Weighted clusters for the spin-1/2 XXZ model in a field on a modulated simple cubic lattice, J = (0.8, 0.2, 1, 1), Δ = 2, h = 3

Spins 1/2 sit on an infinite simple cubic lattice with a periodic pattern of couplings. Its 3D cell has four sites (A1, A2, B1, B2), and B2(0,1,1) is B2 shifted by (0,1,1) cells. Each cell's twelve bonds form four symmetry classes:
class 1, J₁ = 0.8: A1–A2 (making dimers)
class 2, J₂ = 0.2: B1–B2, B1–B2(0,1,1) (making chains)
class 3, J₃ = 1: A1–A2(0,1,1) (making dimers)
class 4, J₄ = 1: A1–B1, A1–B1(−1,0,−1), A1–B2(−1,0,0), A1–B2(0,1,0), A2–B1(0,0,−1), A2–B1(−1,−1,−1), A2–B2, A2–B2(−1,0,−1) (making sheets)
H = Σ J (SˣᵢSˣⱼ + SʸᵢSʸⱼ + Δ SᶻᵢSᶻⱼ) − h Σ Sᶻᵢ counts each bond once, with Δ = 2, h = 3 and ħ = 1. Bound the ground-state energy per site, e.

Bounds are rounded outwards (lower ones down, upper ones up), and the levels in the term-by-term sum down. Gaps and percentages come from the printed numbers.

Let t₁, t₂, t₃, t₄ be the means of ⟨SˣSˣ + SʸSʸ⟩ over each class, z₁, z₂, z₃, z₄ those of ⟨SᶻSᶻ⟩ over each class and m(A), m(B) those of ⟨Sᶻ⟩ over each letter's sites. Then e = 0.2 t₁ + 0.1 t₂ + 0.25 t₃ + 2t₄ + 0.4 z₁ + 0.2 z₂ + 0.5 z₃ + 4z₄ − 1.5 m(A) − 1.5 m(B). Let each bond take the field (15/29)|J| from an A site and (15/22)|J| from a B site. One bond splits by its total Sᶻ, with levels −0.8, 0, −2/145, 118/145 in class 1; −0.2, 0, −2/55, 13/55 in class 2; −1, 0, −1/58, 59/58 in class 3; −0.5 ± √(0.5² + (105/1276)²), −127/1276, 1403/1276 in class 4. Term by term, e ≥ −(1/4) × 0.8 − (1/2) × 0.2 − (1/4) × 1 − 2 × 1.0068 = −2.5636.

Any state bounds e from above. These repeat a unit along the given cell vectors, perhaps with commuting or disjoint gates on top, so that interval arithmetic can evaluate them on the infinite lattice.
optimized unit | repeated by | e ≤
eight unentangled spins | (1,1,0) (1,0,1) (0,1,1) | −1.275 + 10⁻⁶
eight spins with 24 commuting gates exp(−iθSᶻSᶻ), one a bond, in local axes | (1,1,0) (1,0,1) (0,1,1) | −1.3447
one 16-site cluster | (2,2,0) (1,0,1) (0,1,1) | −1.3185
one 16-site cluster joined by four 4-site gates | (2,2,0) (1,0,1) (0,1,1) | −1.3438

For Anderson's cluster bound, spread one cell's total couplings, 0.8 for t₁, 0.4 for t₂, 1 for t₃, 8 for t₄, 1.6 for z₁, 0.8 for z₂, 2 for z₃, 16 for z₄, −6 for m(A) and −6 for m(B), over the matching terms in a cluster, to make an operator W. Averaged over its symmetry copies, ⟨W⟩ = 4e in the ground state, so e ≥ λ/4 for its lowest eigenvalue λ. The weights can be tuned, and other terms added with weights that cancel over equivalent places, since neither changes that average. These are five of 38 clusters tried with tuned weights, each the best trade-off of bound and simplicity in its size range, except IV, picked as a weaker contrast:
I, a class-4 bond with five of its ten neighbours: A1, B1, A2, B2, A2(0,1,1), B2(−1,0,0), B2(0,1,0)
II, a class-4 bond with seven of its ten neighbours: A1, B1, A2, B2, A2(0,1,1), A2(0,0,1), A2(1,1,1), B2(−1,0,0), B2(0,1,0)
III, a class-3 bond with its ten neighbours: A1, A2(0,1,1), A2, A1(0,1,1), B1, B1(−1,0,0), B1(0,1,0), B2(−1,0,0), B2(0,1,0), B1(−1,0,−1), B2(−1,1,0), B2(0,1,1)
IV, a class-1 bond with its ten neighbours: A1, A2, A1(0,−1,−1), A2(0,1,1), B1, B2, B1(0,0,−1), B2(−1,0,0), B2(0,1,0), B1(−1,0,−1), B2(−1,0,−1), B1(−1,−1,−1)
V, a class-4 bond with its ten neighbours and two further sites: A1, B1, A2, B2, A2(0,1,1), B2(0,1,1), A2(0,0,1), A2(1,1,1), B2(−1,0,0), B2(0,1,0), A1(1,0,1), B1(−1,0,−1), A2(1,0,1), A2(1,1,2)

The table has certified lower bounds on e, with the number of free weights in brackets. The gap is from a row's best bound to the best trial state's energy, relative to that energy's magnitude, 1.3447.
cluster | sites | bonds by class | equal weights | tuned weights | added pair terms | added three-site terms | gap | seconds
I | 7 | 1+1+1+4 | −2.1648 | −1.4995 (8) | −1.4874 (14) | −1.4728 (41) | 9.5% | 0.9
II | 9 | 1+1+1+8 | −1.7101 | −1.4326 (13) | −1.4230 (23) | −1.3985 (71) | 4.0% | 4
III | 12 | 2+4+1+8 | −1.9174 | −1.4166 (1) | none free | none free | 5.3% | 3
IV | 12 | 1+4+2+8 | −1.9460 | −1.4210 (1) | none free | none free | 5.7% | 3
V | 14 | 2+2+2+13 | −1.7107 | −1.3949 (34) | −1.3803 (94) | not run | 2.6% | 78
On V, tuned weights close 86% of the gap from −1.7107 and added pair terms 4.0%.

Number the sites of III from 1 to 12. Each row's terms share its weight evenly.
for | terms | equal weight | mean in a ground state of that W | tuned weight
t₁ | 1–3, 2–4 | 0.8 | −0.044 | 0.8
t₂ | 5–12, 6–8, 7–9, 10–11 | 0.4 | −0.011 | 0.4
t₃ | 1–2 | 1 | −0.040 | 1
t₄ | 1–5, 1–8, 1–9, 1–10, 2–6, 2–7, 2–11, 2–12 | 8 | −0.185 | 8
z₁ | 1–3, 2–4 | 1.6 | −0.165 | 1.6
z₂ | 5–12, 6–8, 7–9, 10–11 | 0.8 | 0.208 | 0.8
z₃ | 1–2 | 2 | 0.095 | 2
z₄ | 1–5, 1–8, 1–9, 1–10, 2–6, 2–7, 2–11, 2–12 | 16 | −0.184 | 16
m(A) | 1, 2 | −3 | −0.328 | −5.7
m(A) | 3, 4 | −3 | 0.498 | −0.3
m(B) | 5, 6, 7, 8, 9, 10, 11, 12 | −6 | 0.458 | −6
Equal weights let m(A) be −0.328 on site 1 but 0.498 on the equivalent site 3. Tuning gives these two terms the weights −2.9 and −0.15, and both means become 0.033 in a mixture of the tuned W's lowest states. For total Sᶻ = −2, −1, 0, 1, 2, W's lowest levels are −4.4124, −5.2373, −5.6674, −5.5214, −5.4374, and no other sector goes below the least of them. With these rounded weights, interval Cholesky factorization proves W ≥ −5.6674, so e ≥ −1.4169. The table's −1.4166 comes from a separate certificate, with the weights tuned to seven decimals.

The best lower bound is the table's entry for V with added pair terms, whose certificate isn't printed. So −1.3803 ≤ e ≤ −1.3447, which is 0.0697 to 0.1053 below the unentangled state's −1.275. Diagonalizing 16 sites with periods (1,1,2) (1,−1,0) (0,1,−1) gives an uncertified −1.3505.
uncertified mean | optimum of cluster V | best trial state | difference × coefficient in e
t₁ | −0.0706 | −0.0371 | 0.0067
t₂ | −0.0362 | −0.0112 | 0.0025
t₃ | −0.0863 | −0.0484 | 0.0095
t₄ | −0.0940 | −0.0572 | 0.0736
z₁ | −0.2069 | −0.2342 | −0.0109
z₂ | −0.2074 | −0.2364 | −0.0058
z₃ | −0.2099 | −0.2351 | −0.0126
z₄ | −0.2134 | −0.2378 | −0.0976
m(A) | 0.0185 | −0.0001 | 0.0279
m(B) | 0.0282 | 0.0001 | 0.0422
The last column adds up to 0.0355, which differs from cluster V's gap of 0.0356 owing to rounding.

Retuning cluster III, without added terms, at other values of h gives these bounds, beside some of its uncertified means:
h | e ≥ | m(A) | m(B)
0 | −1.3942 | 0.00 | 0.00
1 | −1.3949 | 0.01 | −0.002
2 | −1.4000 | 0.02 | −0.01
4 | −1.5355 | 0.01 | 0.37
5 | −1.7445 | 0.09 | 0.37
7 | −2.3236 | 0.29 | 0.44
Used as a trial state at another h, the original ground state has energy e + (−0.5 m(A) − 0.5 m(B))(h − 3), which can't be below that row's bound. Since e ≤ −1.3447, h = 4 gives 0.5 m(A) + 0.5 m(B) ≤ (−1.5355 + 1.3447)/(−1) ≤ 0.191 and h = 0 gives 0.5 m(A) + 0.5 m(B) ≥ (−1.3942 + 1.3447)/3 ≥ −0.017.